Weighted clusters for the spin-1 bilinear-biquadratic model on the square-kagome lattice, J = (1, 1), b = 0.5

Spins 1 sit on the infinite square-kagome lattice (corner-sharing triangles around squares and octagons). Its 2D cell has six sites (A1, A2, B1 to B4), and B2(0,1) is B2 shifted by (0,1) cells. Each cell's twelve bonds form two symmetry classes:
class 1, J₁ = 1: A1–B1, A1–B2(0,1), A1–B3, A1–B4(0,1), A2–B1(−1,0), A2–B2(−1,0), A2–B3, A2–B4 (making a connected net)
class 2, J₂ = 1: B1–B2, B1–B3, B2–B4, B3–B4 (making squares)
H = Σ J [Sᵢ·Sⱼ + b (Sᵢ·Sⱼ)²] counts each bond once, with b = 0.5 and ħ = 1. Bound the ground-state energy per site, e.

Bounds are rounded outwards (lower ones down, upper ones up), and a tiny safety margin can shift even round values. Unless stated otherwise, gaps and percentages come from the printed numbers.

Let c₁, c₂ be the means of ⟨S·S⟩ over each class and q₁, q₂ those of ⟨(S·S)²⟩ over each class. Then e = (4/3)c₁ + (2/3)c₂ + (2/3)q₁ + (1/3)q₂. One bond has S·S = −2, −1, 1 at total spin 0, 1, 2, with levels 0, −0.5, 1.5. Term by term, e ≥ −2 × 0.5 = −1.0000.

Any state bounds e from above. These repeat a unit along the given cell vectors, perhaps with commuting or disjoint gates on top, so that interval arithmetic can evaluate them on the infinite lattice.
optimized unit | repeated by | e ≤
six unentangled spins | (1,0) (0,1) | 0.5295
one 10-site, one 8-site and one 6-site cluster | (2,0) (1,−2) | 0.1002
one 10-site, one 8-site and one 6-site cluster joined by six 3-site gates | (2,0) (0,2) | 0.0134

For Anderson's cluster bound, spread one cell's total couplings, 8 for c₁, 4 for c₂, 4 for q₁ and 2 for q₂, over the matching terms in a cluster, to make an operator W. Averaged over its symmetry copies, ⟨W⟩ = 6e in the ground state, so e ≥ λ/6 for its lowest eigenvalue λ. The weights can be tuned, and other terms added with weights that cancel over equivalent places, since neither changes that average. These are six of 46 clusters tried with tuned weights, each the best trade-off of bound and simplicity in its size range, except V, picked as a weaker contrast:
I, a class-1 bond with two of its five neighbours: A1, B1, B3, A2(1,0)
II, B1 with its four neighbours: B1, B2, B3, A1, A2(1,0)
III, a class-1 bond with its five neighbours: A1, B1, B3, B2, A2(1,0), B2(0,1), B4(0,1)
IV, A1 with its four neighbours and three further sites: A1, B1, B3, B2(0,1), B4(0,1), B1(0,1), B3(0,1), A2(0,1)
V, a class-2 square with its four neighbours: B1, B2, B4, B3, A1, A2, A1(0,−1), A2(1,0)
VI, a triangle with its six neighbours and one further site: A1, B1, B3, B2, B4, A1(0,−1), A2, A2(1,0), B2(0,1), B4(0,1)

The table has certified lower bounds on e, with the number of free weights in brackets. The gap is from a row's best bound to the best trial state's energy, relative to 1.3199, that state's depth below the infinite-temperature energy 4/3.
cluster | sites | bonds by class | equal weights | tuned weights | added pair terms | added four-site terms | gap | seconds
I | 4 | 3+1 | −0.6301 | −0.4503 (4) | none free | none free | 35% | 0.1
II | 5 | 4+2 | −0.4503 | −0.2606 (2) | none free | none free | 21% | 0.1
III | 7 | 6+3 | −0.4086 | −0.1720 (14) | −0.1698 (20) | −0.1684 (35) | 14% | 1
IV | 8 | 6+5 | −0.3527 | −0.1552 (18) | −0.1470 (34) | −0.1429 (105) | 12% | 13
V | 8 | 8+4 | −0.1815 | none free | none free | none free | 15% | 0.1
VI | 10 | 10+5 | −0.2683 | −0.1343 (14) | −0.1299 (24) | not run | 11% | 28
On VI, tuned weights close 48% of the gap from −0.2683 and added pair terms 1.6%. The 7 sites of III beat the 8 of V by 0.0131.

Number the sites of VI from 1 to 10. Each row's terms share its weight evenly.
for | terms | equal weight | mean in a ground state of that W | tuned weight
c₁ | 1–2, 1–3 | 1.6 | −0.373 | 3.43
c₁ | 1–9, 1–10 | 1.6 | −0.943 | 1.73
c₁ | 2–8, 3–7 | 1.6 | −0.940 | 1.61
c₁ | 4–6, 5–6 | 1.6 | −0.673 | 0.61
c₁ | 4–8, 5–7 | 1.6 | −0.814 | 0.62
c₂ | 2–3 | 0.8 | −0.534 | 1.36
c₂ | 2–4, 3–5 | 1.6 | −0.785 | 2.05
c₂ | 4–5 | 0.8 | −0.478 | 0.65
c₂ | 9–10 | 0.8 | −1.000 | −0.06
q₁ | 1–2, 1–3 | 0.8 | 1.383 | 1.59
q₁ | 1–9, 1–10 | 0.8 | 1.067 | 1.4
q₁ | 2–8, 3–7 | 0.8 | 1.089 | 0.65
q₁ | 4–6, 5–6 | 0.8 | 1.318 | 0.39
q₁ | 4–8, 5–7 | 0.8 | 1.160 | −0.03
q₂ | 2–3 | 0.4 | 1.371 | 0.56
q₂ | 2–4, 3–5 | 0.8 | 1.194 | 1.18
q₂ | 4–5 | 0.4 | 1.314 | 0.42
q₂ | 9–10 | 0.4 | 1.000 | −0.16
Equal weights let c₁ be −0.943 on 1–9 but −0.373 on the equivalent 1–2. Tuning gives these two terms the weights 0.87 and 1.7, and both means become −0.708 in a mixture of the tuned W's lowest states. For total Sᶻ = 0, 1, 2, 3, 4, W's lowest levels are −0.8054, −0.8054, −0.7829, −0.6063, −0.1909, and no other sector goes below the least of them. With these rounded weights, interval Cholesky factorization proves W ≥ −0.8054, so e ≥ −0.1343.

That optimum still tells apart operators that the lattice makes equivalent. Added terms equalize the sets (a), (b) and (c) in turn, each the best of up to four tried, using five of the ten further free weights.
set | added terms | mean just before its turn | weight
(a) | S·S on 1–4, 1–5 | −0.033 | 0.289
(a) | S·S on 2–6, 3–6 | −0.096 | −0.173
(a) | S·S on 2–7, 3–8 | −0.089 | −0.05
(a) | S·S on 4–7, 5–8 | −0.099 | −0.066
(b) | (S·S)² on 1–6 | 1.300 | −0.123
(b) | (S·S)² on 7–8 | 1.422 | 0.123
(c) | S·S on 1–6 | 0.166 | −0.108
(c) | S·S on 7–8 | 0.248 | 0.108
The 18 earlier weights are now 3.363, 1.851, 1.342, 0.735, 0.709, 1.284, 2.029, 0.724, −0.037, 1.496, 1.438, 0.53, 0.421, 0.115, 0.555, 1.11, 0.485, −0.15. With this rounding, W ≥ −0.7827, so e ≥ −0.1305, a gain of 0.0038. With unrounded weights, the three steps bring 47%, 29% and 24% of the gain. The table's −0.1299 comes from a separate certificate, with all 24 free weights tuned to seven decimals.

The best lower bound is the table's entry for VI with added pair terms, whose certificate isn't printed. So −0.1299 ≤ e ≤ 0.0134, which is 0.5161 to 0.6594 below the unentangled state's 0.5295. Diagonalizing 12 sites with periods (1,1) (1,−1) gives an uncertified −0.1122.
uncertified mean | optimum of cluster VI | best trial state | difference × coefficient in e
c₁ | −0.7030 | −0.6402 | 0.0837
c₂ | −0.6818 | −0.6569 | 0.0166
q₁ | 1.2609 | 1.3438 | 0.0553
q₂ | 1.2646 | 1.2271 | −0.0125
The last column adds up to 0.1431, which differs from cluster VI's gap of 0.1433 owing to rounding.

Retuning cluster IV, without added terms, at other values of b gives these bounds, beside its uncertified means:
b | e ≥ | c₁ | c₂ | q₁ | q₂
−0.1 | −1.8299 | −0.74 | −0.78 | 1.58 | 1.63
0.1 | −1.2270 | −0.75 | −0.77 | 1.42 | 1.47
0.3 | −0.6734 | −0.73 | −0.74 | 1.33 | 1.35
0.7 | 0.3353 | −0.67 | −0.67 | 1.19 | 1.20
0.9 | 0.8041 | −0.63 | −0.63 | 1.15 | 1.15
1.3 | 1.6955 | −0.57 | −0.56 | 1.09 | 1.09
Used as a trial state at another b, the original ground state has energy e + ((4/3)q₁ + (2/3)q₂)(b − 0.5), which can't be below that row's bound. Since e ≤ 0.0134, b = 1.3 gives (4/3)q₁ + (2/3)q₂ ≥ (1.6955 − 0.0134)/0.8 ≥ 2.102 and b = −0.1 gives (4/3)q₁ + (2/3)q₂ ≤ (−1.8299 − 0.0134)/(−0.6) ≤ 3.073.